Seven strictly correlated electrons in a dome-shaped dot with a dome-shaped core

In the continuous plane, seven electrons have a density ρ that is the sum of a part ∝ (1 − r²/4) for r < 2, holding 1, and a part ∝ (1 − r²/36) for r < 6, holding 6. Pairs at distance d repel with w = 1/d. V is the least mean repulsion of any plan, a joint distribution of the 7 positions with density ρ.

Bounds on V and on integrals are rounded outwards (lower ones down, upper ones up), and percentages come from the printed numbers unless stated otherwise. The tangent's constant term is rounded down.

For a closed-form bound, project each position stereographically to a unit vector X in three dimensions, with r = 2.4 on the equator. Then 1/d = cc′/|X − X′| for c² = 4.8/(5.76 + r²). By its tangent in |X − X′|² near 1.55², 1/|X − X′| is at least 0.6991 + 0.2685 X·X′. The pair sums are squares of Σc and ΣcX less self-terms, and a mean square is at least the squared mean. With ∫ρc ≥ 4.247, ∫ρc² ≤ 2.765 and |∫ρcX| ≥ 0.34, this gives V ≥ ½[0.6991(4.247² − 2.765) + 0.2685(0.34² − 2.765)] ≥ 4.98.

Upper bounds. The mean number N(r) within r is 1, 2, … at r = 1.16, 1.80, 2.57, 3.25, 3.90, 4.62. Cut ρ into 1400 thin annuli of equal weight, deal them into 200 equally likely configurations, optimize each one's angles and rotate it at random. Placing electrons at N(r) = t, 1 + t, 2 + t, … for 0 < t < 1 gives V ≤ 5.2997, the zigzag t, 2 − t, 2 + t, 4 − t, 4 + t, … gives 5.2619, and annealing the deal gives 5.2555 (3 s).

Lower bounds. Suppose w ≥ g = u(r) + u(r′) + Σ_{l≤L} K_l(r, r′) cos lθ at all radii and mutual angles θ, where each kernel K_l is positive semidefinite. Summed over all pairs and self-pairs, its term is a sum of squared multipole moments, which average at least those of ρ (zero for l > 0). So V ≥ 6∫ρu + ½∬ρρK₀ − ½Σ∫ρK_l(r, r). A semidefinite program finds g in 18 radial splines, and interval arithmetic checks it everywhere, lowering it slightly where needed. Gaps to the best plan are relative to its repulsion:
L | unknowns | V ≥ | gap | time | g at r = r′ = 2.9
0 | 171 | 4.1249 | 22% | 4 s | 0.172
1 | 342 | 5.0029 | 4.8% | 5 s | 0.240 + 0.089 cos θ
2 | 513 | 5.2077 | 0.91% | 6 s | 0.277 + 0.141 cos θ + 0.036 cos 2θ
3 | 684 | 5.2446 | 0.21% | 8 s | 0.296 + 0.168 cos θ + 0.055 cos 2θ + 0.013 cos 3θ
4 | 855 | 5.2455 | 0.19% | 9 s | 0.298 + 0.171 cos θ + 0.057 cos 2θ + 0.014 cos 3θ + 0.001 cos 4θ
6 | 1197 | 5.2461 | 0.18% | 14 s | 0.298 + 0.171 cos θ + 0.057 cos 2θ + 0.014 cos 3θ
Terms of g under 0.0005 in size are left out.

So 5.2461 ≤ V ≤ 5.2555. What follows is uncertified. In the best plan, multipole fluctuations account for 4% of the unrounded gap (l = 0), 28% (l = 1), 3% (l = 2), 5% (l = 3), 4% (l = 4) and 2% (l = 5). The rest is any other l, w − g on the plan's pairs, and discretization.

The bound's derivative approximates the Kantorovich potential v = δV/δρ; a trap −v would balance the repulsion. The last three columns are averages over the best plan, for an electron at r and for the count within r:
r | N(r) | ρ | v − v(5.4) | r² × outward force | distance to nearest neighbour | count's variance
0.49 | 0.20 | 0.25 | 1.32 | 0.04 | 2.2 | 0.16
0.88 | 0.61 | 0.23 | 1.25 | 0.18 | 2.3 | 0.24
1.3 | 1.22 | 0.19 | 1.14 | 0.50 | 2.3 | 0.17
1.7 | 1.85 | 0.14 | 1.01 | 0.97 | 2.3 | 0.21
2.2 | 2.50 | 0.092 | 0.841 | 1.67 | 2.5 | 0.25
2.7 | 3.18 | 0.085 | 0.674 | 2.40 | 2.7 | 0.15
3.1 | 3.78 | 0.078 | 0.548 | 2.98 | 2.8 | 0.17
3.6 | 4.54 | 0.068 | 0.402 | 3.57 | 3.2 | 0.36
4 | 5.15 | 0.059 | 0.296 | 3.95 | 3.4 | 0.68
4.4 | 5.72 | 0.049 | 0.201 | 4.31 | 3.4 | 0.20
5 | 6.44 | 0.032 | 0.0748 | 4.85 | 4.0 | 0.25
5.4 | 6.78 | 0.020 | 0 | 5.16 | 4.0 | 0.17

How closely the rounded series for g follow w at r = r′ = 2.9:
θ | w | L = 1 | L = 2 | L = 4 | L = 6
15° | 1.321 | 0.326 | 0.444 | 0.523 | 0.522
30° | 0.666 | 0.317 | 0.417 | 0.474 | 0.475
45° | 0.451 | 0.303 | 0.377 | 0.408 | 0.409
60° | 0.345 | 0.285 | 0.330 | 0.341 | 0.341
75° | 0.283 | 0.263 | 0.282 | 0.283 | 0.283
90° | 0.244 | 0.240 | 0.241 | 0.242 | 0.241
105° | 0.217 | 0.217 | 0.209 | 0.215 | 0.214
120° | 0.199 | 0.196 | 0.189 | 0.198 | 0.198
150° | 0.178 | 0.163 | 0.173 | 0.178 | 0.178
180° | 0.172 | 0.151 | 0.172 | 0.171 | 0.170

Each program's dual is a relaxed pair distribution. In any plan 7 + 2⟨Σ_{i<j} cos lθ⟩ is a mean square, but these distributions need to keep it nonnegative only for l ≤ L:
l | L = 1 | L = 2 | L = 4 | L = 6 | plan
1 | 0.4 | 0.1 | 0.1 | 0.1 | 0.1
2 | −29 | 2.1 | 1.9 | 1.9 | 2.1
3 | 23 | −16 | 1.4 | 1.5 | 0.6
4 | 30 | 27 | 1.4 | 1.5 | 4
5 | −12 | 4 | 24 | 21 | 16
6 | −5 | 18 | −1.5 | 7 | 6

Some of the plan's configurations, as radii and angles from the outermost, with their repulsion before rounding:
5.1 at 0°, 4.5 at 98°, 3.5 at 234°, 2.7 at 160°, 2.3 at 305°, 1.8 at 47°, 0.35 at 208°: repulsion 5.25
5.4 at 0°, 3.9 at 131°, 3.3 at 202°, 3.0 at 271°, 2.4 at 66°, 1.5 at 340°, 0.61 at 170°: repulsion 5.30
5.2 at 0°, 3.9 at 161°, 3.8 at 234°, 3.0 at 92°, 2.1 at 297°, 1.5 at 25°, 0.80 at 184°: repulsion 5.26
4.8 at 0°, 4.3 at 176°, 3.6 at 250°, 3.4 at 105°, 1.7 at 308°, 1.6 at 45°, 0.95 at 181°: repulsion 5.23
4.7 at 0°, 4.4 at 155°, 4.2 at 233°, 2.9 at 88°, 2.1 at 292°, 1.2 at 23°, 1.1 at 183°: repulsion 5.21